Two-electron density-matrix bounds for phosphine (PH₃) with P–H at 2.4 Å, (8e, 7o)

The model geometry is C3v, with these bond lengths in Å: each P–H 1.43. Angle: H1–P–H2 93°. From there P–H1, P–H2 and P–H3 are set to 2.4 Å, the pieces moving rigidly. H is the Coulomb Hamiltonian of 8 electrons in the 7 natural orbitals of a ¹A′ CASSCF/def2-SVP solution, with 5 inner orbitals (4 a′, 1 a″) kept full. This finite model is defined by its integrals in double precision, and its lower bounds say nothing about the continuum.

Orbitals (Cs labels; main atomic weights):
1 (a′): P 3s
2 (a′): σ(P–H1); P 3p 49%, H1 1s 34%
3 (a″): σ(P–H2, P–H3); H2/H3 1s 51%, P 3p 49%
4 (a′): σ(P–H); P 3p 52%, H 1s 48%
5 (a′): σ*(P–H); H 1s 50%, P 3p 47%
6 (a′): σ*(P–H1); P 3p 51%, H1 1s 33%
7 (a″): σ*(P–H2, P–H3); P 3p 51%, H2/H3 1s 49%

The determinant Φ with occupations |2222000⟩ lies at −341.9750 hartree. E is H's lowest singlet eigenvalue, in millihartree (mEh) from there, and −E will be called the correlation energy. How closely does each positivity condition bound E, and what does it forbid?

Energy bounds are rounded outwards (lower ones down, upper ones up). The gaps and percentages that follow come from the printed numbers, and are rounded down where marked ≥.

⟨H⟩ is linear in the one- and two-electron density matrices (the moments), so its minimum under conditions that every state obeys is a lower bound, here certified in interval arithmetic. The minimizing moments are called the optimum. With annihilators a, occupations n = a†a and their total N, ⟨B†B⟩ ≥ 0 for any linear combination B of monomials aa (D), a†a† (Q) or a†a (G). For aaa (T1) or a†aa (T2), the three-electron terms cancel in ⟨B†B + BB†⟩ ≥ 0. The moments are spin-invariant, and obey the sum rules ⟨X(N − 8)⟩ = ⟨XS_z⟩ = 0 for X = 1 or a†a. So the 8 electrons form 10 singlet and 18 triplet pairs, and the 6 holes 6 and 9. The 365 distinct moments fill blocks of these sizes.
operators | A′ | A″
D, Q, spin 0 | 18 | 10
D, Q, spin 1 | 11 | 10
G, spin 0 | 29 | 20
G, spin 1 | 29 | 20
T1, spin 1/2 | 60 | 52
T1, spin 3/2 | 15 | 20
T2, spin 1/2 | 185 | 158
T2, spin 3/2 | 75 | 72

H couples Φ by V = 117 mEh to a function with occupations |2121110⟩ that lies Δ = 467 above it, so those two alone reach about Δ/2 − √(V² + Δ²/4) = −28. Full CI (260 ¹A′ functions) gives a state Ψ with the leading weights |2222000⟩ 0.622, |2121110⟩ 0.058, |2211101⟩ 0.058, |2022020⟩ 0.042, |2202002⟩ 0.042, |2112011⟩ 0.030 and occupations 1.995, 1.712, 1.712, 1.711, 0.291, 0.289, 0.289. Ψ proves E ≤ −192.849 and is numerically exact, so a lower bound's gap to that is its own slack. Among cheaper upper bounds, CISD (51 functions) gives −156, CISDT (134 functions) gives −156 and CISDTQ (222 functions) gives −189.9.

In the ladder, Pauli caps each spin orbital at one electron. An eigenvalue is the least value of a condition's mean square over B with coefficients of norm 1, and the last column has those below −10⁻⁵ of the next two conditions, at each optimum.
conditions | E ≥ | gap | gap over −E | seconds | eigenvalues
D | −2476 | 2283.151 | 1184% | 0.07 | Q −2.2, G −5.4
D+Pauli | −2020 | 1827.151 | 947% | 0.09 | Q −0.95, G −4.2
DQ | −510 | 317.151 | 164% | 0.1 | G −2.0, T1 −0.50
DG | −239.1 | 46.251 | 24% | 0.1 | Q −0.16, T1 −0.086
DQG | −203.74 | 10.891 | 5.6% | 0.2 | T1 −0.025, T2 −0.040
DQG+T1 | −197.61 | 4.761 | 2.5% | 0.4 | T2 −0.011
DQG+T2 | −193.372 | 0.523 | 0.27% | 2.0 | T1 −0.00007
DQG+T1+T2 | −193.364 | 0.515 | 0.27% | 2.3 | –

D alone lets orbital 1 [P 3s] hold 3.35 electrons, and Pauli closes 20% of the D gap.

The D+Pauli optimum violates Q, for example on orbital 1 [P 3s]. For B = a†₁↑a†₁↓, B†B = (1−n₁↑)(1−n₁↓) = 1 − n₁↑ − n₁↓ + n₁↑n₁↓ has the mean 0.002 in Ψ, but −0.844 in that optimum. In all, Q closes 83% of the D+Pauli gap. Imposing this inequality alone gives E ≥ −1937, or 5.5% of the gain from Q.

The DQ optimum violates G, for example on orbitals 3 [σ(P–H2, P–H3)] and 7 [σ*(P–H2, P–H3)]. For B = a†₃↑a₇↑, B†B = (1−n₃↑)n₇↑ = n₇↑ − n₃↑n₇↑ has the mean 0.096 in Ψ, but −0.500 in that optimum. In all, G closes 97% of the DQ gap. Imposing this inequality alone gains next to nothing. All of G on these 2 orbitals gains next to nothing.

The DG optimum violates Q, for example on orbitals 1 [P 3s], 2 [σ(P–H1)] and 6 [σ*(P–H1)]. Take B₁ = a†₆↑a†₆↓, B₂ = a†₂↑a†₂↓ and B₃ = a†₁↑a†₁↓.
rounded mean of | Ψ | DG
B₁†B₁ = (1−n₆↑)(1−n₆↓) = 1 − n₆↑ − n₆↓ + n₆↑n₆↓ | 0.793 | 0.773
B₂†B₂ = (1−n₂↑)(1−n₂↓) = 1 − n₂↑ − n₂↓ + n₂↑n₂↓ | 0.082 | 0.077
B₃†B₃ = (1−n₁↑)(1−n₁↓) = 1 − n₁↑ − n₁↓ + n₁↑n₁↓ | 0.002 | 0.031
B₁†B₂ = a₆↓a₆↑a†₂↑a†₂↓ = a†₂↑a†₂↓a₆↓a₆↑ | −0.222 | −0.256
B₁†B₃ = a₆↓a₆↑a†₁↑a†₁↓ = a†₁↑a†₁↓a₆↓a₆↑ | −0.023 | −0.148
B₂†B₃ = a₂↓a₂↑a†₁↑a†₁↓ = a†₁↑a†₁↓a₂↓a₂↑ | 0.009 | −0.015
For B = B₁ + 2B₂ + 2B₃, the last column gives ⟨B†B⟩ = 0.773 + 4×0.077 + 4×0.031 − 4×0.256 − 4×0.148 − 8×0.015 = −0.531, against 0.221 in Ψ. In all, Q closes 76% of the DG gap. Imposing this 3×3 block alone gives E ≥ −237.7, or 4.0% of the gain from Q. All of Q on these 3 orbitals gives E ≥ −234.4, or 13% of that gain.

The DQG optimum violates T1, for example on orbitals 2 [σ(P–H1)], 5 [σ*(P–H)] and 6 [σ*(P–H1)]. Take B₁ = a₅↓a₅↑a₂↑ and B₂ = a₆↓a₆↑a₂↑ (braces are anticommutators).
rounded mean of | Ψ | DQG
{B₁†, B₁} = n₂↑n₅↑n₅↓ + (1−n₂↑)(1−n₅↑)(1−n₅↓) = 1 − n₂↑ − n₅↑ − n₅↓ + n₂↑n₅↑ + n₂↑n₅↓ + n₅↑n₅↓ | 0.115 | 0.124
{B₂†, B₂} = n₂↑n₆↑n₆↓ + (1−n₂↑)(1−n₆↑)(1−n₆↓) | 0.027 | 0.002
{B₁†, B₂} = [n₂↑ + (1−n₂↑)]a†₅↑a†₅↓a₆↓a₆↑ = a†₅↑a†₅↓a₆↓a₆↑ | 0.034 | 0.039
In the last column the cross term's size exceeds the Cauchy–Schwarz limit √(0.124×0.002) = 0.016. For B = B₁ − 3B₂, ⟨B†B + BB†⟩ = 0.124 + 9×0.002 − 6×0.039 = −0.092, against 0.154 in Ψ. In all, T1 closes 56% of the DQG gap. Imposing this 2×2 block alone gives E ≥ −203.66, or 1.3% of the gain from T1. All of T1 on these 3 orbitals gives E ≥ −203.56, or 2.9% of that gain.

The DQG optimum violates T2, for example on orbitals 2 [σ(P–H1)], 3 [σ(P–H2, P–H3)], 4 [σ(P–H)], 5 [σ*(P–H)], 6 [σ*(P–H1)] and 7 [σ*(P–H2, P–H3)]. Take B₁ = a†₆↓a₆↑a₂↑, B₂ = a†₆↓a₅↑a₄↑ and B₃ = a†₆↓a₇↑a₃↑.
rounded mean of | Ψ | DQG
{B₁†, B₁} = n₂↑n₆↑(1−n₆↓) + (1−n₂↑)(1−n₆↑)n₆↓ = n₆↓ + n₂↑n₆↑ − n₂↑n₆↓ − n₆↑n₆↓ | 0.071 | 0.075
{B₂†, B₂} = n₄↑n₅↑(1−n₆↓) + (1−n₄↑)(1−n₅↑)n₆↓ | 0.049 | 0.027
{B₃†, B₃} = n₃↑(1−n₆↓)n₇↑ + (1−n₃↑)n₆↓(1−n₇↑) | 0.040 | 0.023
{B₁†, B₂} = [(1−n₆↓) + n₆↓]a†₂↑a†₆↑a₅↑a₄↑ = a†₂↑a†₆↑a₅↑a₄↑ | −0.027 | −0.025
{B₁†, B₃} = [(1−n₆↓) + n₆↓]a†₂↑a†₆↑a₇↑a₃↑ = a†₂↑a†₆↑a₇↑a₃↑ | −0.013 | −0.009
{B₂†, B₃} = [(1−n₆↓) + n₆↓]a†₄↑a†₅↑a₇↑a₃↑ = a†₄↑a†₅↑a₇↑a₃↑ | −0.027 | −0.025
For B = B₁ + 2B₂ + 2B₃, the last column gives ⟨B†B + BB†⟩ = 0.075 + 4×0.027 + 4×0.023 − 4×0.025 − 4×0.009 − 8×0.025 = −0.061, against 0.051 in Ψ. In all, T2 closes 95% of the DQG gap. Imposing this 3×3 block alone gives E ≥ −203.71, or 0.3% of the gain from T2. All of T2 on these 6 orbitals gives E ≥ −198.46, or 51% of that gain.

The DQG+T1 optimum violates T2, for example on orbitals 1 [P 3s], 4 [σ(P–H)] and 5 [σ*(P–H)]. Take B₁ = a†₅↑a₄↑a₁↑ and B₂ = a†₁↓a₅↓a₁↑.
rounded mean of | Ψ | DQG+T1
{B₁†, B₁} = n₁↑n₄↑(1−n₅↑) + (1−n₁↑)(1−n₄↑)n₅↑ = n₅↑ + n₁↑n₄↑ − n₁↑n₅↑ − n₄↑n₅↑ | 0.7920 | 0.7879
{B₂†, B₂} = n₁↑(1−n₁↓)n₅↓ + (1−n₁↑)n₁↓(1−n₅↓) | 0.0007 | 0.0000
{B₁†, B₂} = −[n₁↑ + (1−n₁↑)]a†₁↓a†₄↑a₅↓a₅↑ = −a†₁↓a†₄↑a₅↓a₅↑ | 0.0105 | 0.0193
In the last column B₂ has a mean square of about zero, which by Cauchy–Schwarz leaves no room for such a cross term. For B = B₁ − 25B₂, ⟨B†B + BB†⟩ = 0.7879 + 625×0.0000 − 50×0.0193 = −0.1771, against 0.7045 in Ψ. In all, T2 closes 89% of the DQG+T1 gap. Imposing this 2×2 block alone gives E ≥ −197.59, or 0.5% of the gain from T2. All of T2 on these 3 orbitals gives E ≥ −197.31, or 7.1% of that gain.

The optima's moments, here and above, are uncertified. In this selection, n with no arrow counts both spins, and S is an orbital's spin.
rounded mean of | Ψ | DQG+T1+T2 | DQG+T1 | DQG | DQ
n₁ | 1.995 | 1.995 | 1.990 | 1.984 | 1.715
n₂, n₃ | 1.712 | 1.710 | 1.706 | 1.700 | 1.000
n₄ | 1.711 | 1.711 | 1.707 | 1.698 | 1.163
n₅ | 0.291 | 0.292 | 0.297 | 0.301 | 1.122
n₆, n₇ | 0.289 | 0.291 | 0.297 | 0.309 | 1.000
a†₆↑a†₆↓a₂↓a₂↑ | −0.222 | −0.223 | −0.233 | −0.253 | −0.245
a†₅↑a†₅↓a₄↓a₄↑ | −0.186 | −0.186 | −0.195 | −0.217 | 0.000
a†₅↑a†₅↓a₂↓a₂↑ | −0.076 | −0.076 | −0.070 | −0.072 | 0.000
S₅·S₆ | −0.058 | −0.060 | −0.063 | −0.059 | 0.000
S₂·S₄ | −0.057 | −0.059 | −0.062 | −0.054 | −0.014

So −193.364 ≤ E ≤ −192.849. CISD provably holds at least 156/203.74 ≥ 76.5% of the correlation energy by DQG, and 156/193.364 ≥ 80.6% by DQG+T1+T2.